A wire with three sharp bends

A hard-walled strip of width 1 has mitred corners. Its centre line comes from infinity, turns 105° left at A, runs 1, turns 30° right at B, runs 3, turns 75° right at C, and goes on for ever. Bound the eigenvalues λₙ of −∇² below the continuum's edge π².

Bounds are rounded outwards (lower ones down, upper ones up). Gaps and binding energies come from the printed numbers.

Let the two leads start 1/4 beyond the first and last inner corners. Cut each lead off. A hard wall at the cut raises the levels. A Robin wall with the coefficient κ = √(t − ε), where t is that lead's threshold, can only lower any level that lies below the energy ε. With ε at the edge, finite elements (Lehmann–Goerisch from below, Ritz from above) bracket the count:

lead kept, in widths | Robin levels ≥ | hard levels ≤ | count | time
0 | 8.150, 9.180, 11.01 | 9.403, 10.49 | 1 to 2 | 0.3 s
1/2 | 8.455, 9.356, 10.85 | 8.826, 9.945 | 1 to 2 | 0.3 s
3/2 | 8.592, 9.478, 10.47 | 8.634, 9.628, 11.01 | 2 | 0.3 s

Putting ε at each level gives the lower bounds below, and trial tails that decay at the rate κ give the upper ones. Binding is the edge minus the upper bound.

n | κ | lower | upper | binding/edge | gap/binding
1 | 1.12 | 8.6099 | 8.6135 | 12.7% | 0.29%
2 | 0.5761 | 9.53701 | 9.53747 | 3.37% | 0.14%

So exactly two levels lie below the edge. By the same method, a lone bend has its lowest level in [9.8597, 9.8599] at 30°, [9.5159, 9.5166] at 75° and [8.6429, 8.6454] at 105°. So by the upper bounds λ₁ binds 1.03 times as strongly as the sharpest bend alone. The table gives the trial probabilities (uncertified).

n | AB | BC | both ends
1 | 41.3% | 10.0% | 48.7%
2 | 0.3% | 45.0% | 54.7%